Certified correlations of the spin-(1, ½) XYZ bond-alternating chain

Each cell n ∈ ℤ has spins aₙ and bₙ of lengths 1 and ½ (ħ = 1), and

H = Σₙ [−aˣₙbˣₙ − 0.5 aʸₙbʸₙ − 1.5 aᶻₙbᶻₙ + 0.5 bˣₙaˣₙ₊₁ + 0.25 bʸₙaʸₙ₊₁ + 0.75 bᶻₙaᶻₙ₊₁].

Bound the mean of O = bˣₙaˣₙ₊₁, averaged over n, in every ground state, and then other correlations.

Bounds, including those on probabilities, are rounded outwards (lower ones down, upper ones up). Widths and probabilities come from the printed bounds.

The spectrum of O runs from −0.5 to 0.5. A matrix-product state of bond dimension χ = 16 has energy at most U = −1.17328 per cell. A ground state of H is a trial state for H + tΣₙO, so if that operator's energy is at least L(t), then t⟨O⟩ ≥ L(t) − U.

For t = 0.25, that operator is the sum of the translates of

K = −0.3 aˣ₁bˣ₁ − 0.7 aˣ₂bˣ₂ − 0.1 aʸ₁bʸ₁ − 0.4 aʸ₂bʸ₂ − 0.3 aᶻ₁bᶻ₁ − 1.2 aᶻ₂bᶻ₂ + 0.5 bˣ₁aˣ₂ + 0.25 bˣ₂aˣ₃ + 0.25 bʸ₂aʸ₃ + 0.6 bᶻ₁aᶻ₂ + 0.15 bᶻ₂aᶻ₃.

The sectors of K begin at −1.161 for even parity under Π(−1)^(s − m) and −1.211 for odd. So ⟨O⟩ ≥ (−1.211 + 1.17328)/0.25 ≥ −0.151.

For t = −0.25, take

K = −0.3 aˣ₁bˣ₁ − 0.7 aˣ₂bˣ₂ − 0.04 aʸ₁bʸ₁ − 0.46 aʸ₂bʸ₂ − 0.3 aᶻ₁bᶻ₁ − 1.2 aᶻ₂bᶻ₂ + 0.14 bˣ₁aˣ₂ + 0.11 bˣ₂aˣ₃ + 0.1 bʸ₁aʸ₂ + 0.15 bʸ₂aʸ₃ + 0.74 bᶻ₁aᶻ₂ + 0.01 bᶻ₂aᶻ₃.

The sectors of K begin at −1.155 for even parity and −1.158 for odd. So ⟨O⟩ ≤ (−1.158 + 1.17328)/(−0.25) ≤ −0.061.

Averaged over translations, any state's density matrix on the consecutive sites b₁, a₂, b₂, a₃, b₃, a₄ (written b₁…a₄) has equal marginals on its first and last four spins. Minimizing the energy over all such matrices, at round values of t picked with hindsight from the optimization below, gives:

t | L(t) | ⟨O⟩
−0.2 | −1.1589 | ≤ −0.071
−0.1 | −1.1658 | ≤ −0.074
−0.05 | −1.1698 | ≤ −0.069
0.05 | −1.1788 | ≥ −0.111
0.1 | −1.1839 | ≥ −0.107
0.2 | −1.1954 | ≥ −0.111

With t optimized for each side, and shown rounded, the interval closes as follows. Each row rests on separate certificates, which are not printed. Widths are fractions of the operator's spectral range.

best cluster tried of each length, by L(0) | L(0) | best t (lower, upper) | ⟨O⟩ | width | time
a₁b₁a₂ | −1.193 | 0.395, −0.503 | −0.218 to −0.049 | 17% | 0.05 s
a₁…b₂ | −1.188 | 0.332, −0.381 | −0.212 to −0.055 | 16% | 0.08 s
a₁…a₃ | −1.1762 | 0.17, −0.19 | −0.131 to −0.068 | 6.3% | 0.3 s
b₁…a₄ | −1.17404 | 0.096, −0.10 | −0.106 to −0.075 | 3.1% | 2 s

Without any U, b₁…a₄ allows −0.5 to 0.5; with U = −1.12499 (χ = 1), −0.234 to 0.023; with U = −1.17287 (χ = 2), −0.110 to −0.071.

The same method bounds other means. The last two columns, from the density matrix that gives L(0) and from the trial state, are uncertified.

operator | spectral range | proved on b₁…a₄ | width | at L(0) | trial state
aˣₙbˣₙ | 1 | 0.068 to 0.104 | 3.6% | 0.086 | 0.081
aʸₙbʸₙ | 1 | −0.084 to −0.055 | 2.9% | −0.069 | −0.068
aᶻₙbᶻₙ | 1 | 0.461 to 0.478 | 1.7% | 0.470 | 0.473
bˣₙaˣₙ₊₁ | 1 | −0.106 to −0.075 | 3.1% | −0.090 | −0.086
bʸₙaʸₙ₊₁ | 1 | −0.087 to −0.062 | 2.5% | −0.074 | −0.073
bᶻₙaᶻₙ₊₁ | 1 | −0.480 to −0.462 | 1.8% | −0.472 | −0.474
(aᶻₙ)² | 1 | 0.961 to 0.979 | 1.8% | 0.971 | 0.974
aˣₙaˣₙ₊₁ | 2 | −0.102 to −0.040 | 3.1% | −0.069 | −0.054
aᶻₙaᶻₙ₊₁ | 2 | −0.955 to −0.917 | 1.9% | −0.938 | −0.944

These averages over n have consequences. The term −0.5 aʸₙbʸₙ has a positive mean energy, at least 0.027. The spin aₙ has z component 0 with mean probability 2.1 to 3.9%.